How low can the lattice energy of rigid-ion GdWP₃ be, over all crystal structures?

Ions are modelled as classical hard spheres with central point charges: Gd³⁺ of radius 1 Å, W⁶⁺ of radius 0.6 Å and P³⁻ of radius 2.1 Å. Two ions that don't overlap have the energy Z_i Z_j/r, with r in Å, so the unit is e²/(4πε₀ Å), about 14.4 eV. The radii only define a model, which needn't reproduce a real compound. Bound E₀, the infimum of the Ewald energy per formula unit over all periodic arrangements with the composition GdWP₃, at any density and with any cell.

Bounds are rounded outwards (lower ones down, upper ones up), and the separate crystals' energies up. Gaps come from the printed bounds, as does the final percentage saved, which is rounded up.

Onsager spreads each charge over its ion's surface. By Newton's theorem no pair energy changes, and the total with the self-energies Z²/(2R) is a nonnegative field energy. So E₀ ≥ −(9/1 + 36/0.6 + 27/2.1)/2 ≈ −(9 + 60 + 12.8571)/2 ≥ −41.0. Shells of like sign may overlap, since that only lowers their repulsion. So the cations' shells can grow by δ if the anions' shrink by δ. The best δ solves 9/(1 + δ)² + 36/(0.6 + δ)² = 27/(2.1 − δ)², and δ = 0.9 gives E₀ ≥ −(9/1.9 + 36/1.5 + 27/1.2)/2 ≈ −(4.7368 + 24 + 22.5)/2 ≥ −25.62.

The contact distances are Gd–Gd 2, Gd–W 1.6, Gd–P 3.1, W–W 1.2, W–P 2.7, P–P 4.2, and the radius ratios are 0.48 and 0.29. Each structure type (or its antitype) below has its free parameters tuned within a range and is shrunk until ions touch. Only the nearest shells are listed.
type | P around Gd | P around W | touching, to 0.5% | volume (Å³) | E, at most
ilmenite (c/a = 2.87) | 6 at 3.10–3.12, 3 at 5.13 | 3 at 2.70, 3 at 3.43 | Gd–P, W–P, P–P | 175 | −19.49
tilted perovskite (c/a = 2.61) | 3 at 3.11, 6 at 4.20 | 6 at 2.97, 6 at 5.77 | Gd–P, P–P | 185 | −19.30
cubic perovskite | 12 at 4.20, 24 at 7.27 | 6 at 2.97, 24 at 6.64 | P–P | 210 | −18.75
BaNiO₃ (c/a = 0.8) | 12 at 4.29–4.32, 15 at 7.39–7.41 | 6 at 2.97, 6 at 5.69 | P–P | 222 | −17.39
The first is R-3 (hexagonal axes) with a = 7.500 and c/a = 2.868, Gd at (0, 0, 0.341), W at (0, 0, 0.137), P at (0.332, 0.018, 0.25). Separate crystals, GdP (rock salt type, −5.07) + WP₂ (ideal cristobalite type, −14.84), give −19.91, which is lower.
The ilmenite type lies 6.13 above the better smearing bound. No shells overlap in it, so all of that is field energy.

More generally, replace each pair energy by a smooth h_ij(r) that is no larger beyond contact. If the matrix of Fourier transforms ĥ_ij(k) is positive semidefinite, the sum of h over all pairs and self-pairs is a sum of squares over k, so E₀ ≥ −[h_GdGd(0) + h_WW(0) + 3h_PP(0)]/2. A semidefinite program takes h_ij as a Gaussian-smoothed pair energy plus a polynomial in r² times a Gaussian, and interval arithmetic verifies it. Its dual is the relaxed optimum, a set of neighbour shells (uncertified, and counted only above 0.02 neighbours) that no crystal need have. Gaps are relative to the best lattice energy found.
method | P touching Gd | P touching W | h_GdGd(0), h_WW(0), h_PP(0) | lower bound | gap | seconds (per Gaussian width)
ionic radii | – | – | 9.000, 60.000, 4.286 | −41.0 | 106% | –
shifted radii | – | – | 4.737, 24.000, 7.500 | −25.62 | 29% | –
degree 3 | 3.25 | 7.2 | 3.612, 17.106, 7.607 | −21.77 | 9.3% | 0.6
degree 7 | 3.1 | 6.4 | 3.627, 17.266, 7.137 | −21.16 | 6.3% | 0.97
degree 15 | 3.04 | 6.31 | 3.612, 17.203, 7.128 | −21.10 | 6.0% | 1.9
degree 23 | 3.04 | 6.31 | 3.611, 17.203, 7.127 | −21.10 | 6.0% | 3.7
So −21.10 ≤ E₀ ≤ −19.91.

nearest shells | relaxed optimum | ilmenite type
Gd around Gd | 6.43 at 5.52, 2.07 at 6.69 | 3 at 4.34, 1 at 6.84
W around Gd | 2.18 at 5.14, 3.05 at 8.30 | 1 at 4.39, 3 at 5.15
P around Gd | 3.04 at 3.10, 8.66 at 5.79 | 6 at 3.10–3.12, 3 at 5.13
W around W | 9.61 at 4.77, 3.55 at 5.79 | 3 at 4.51, 1 at 5.89
P around W | 6.31 at 2.70, 22.1 at 5.38 | 3 at 2.70, 3 at 3.43
P around P | 12.7 at 4.20, 11.2 at 6.37 | 5 at 4.20–4.23, 2 at 4.34
Without the hard cores between like charges, the bound falls to −22.90, and the optimum has P–P pairs at 3.18.

So forming GdWP₃ from the separate crystals above can save at most 6.0% of their lattice energy.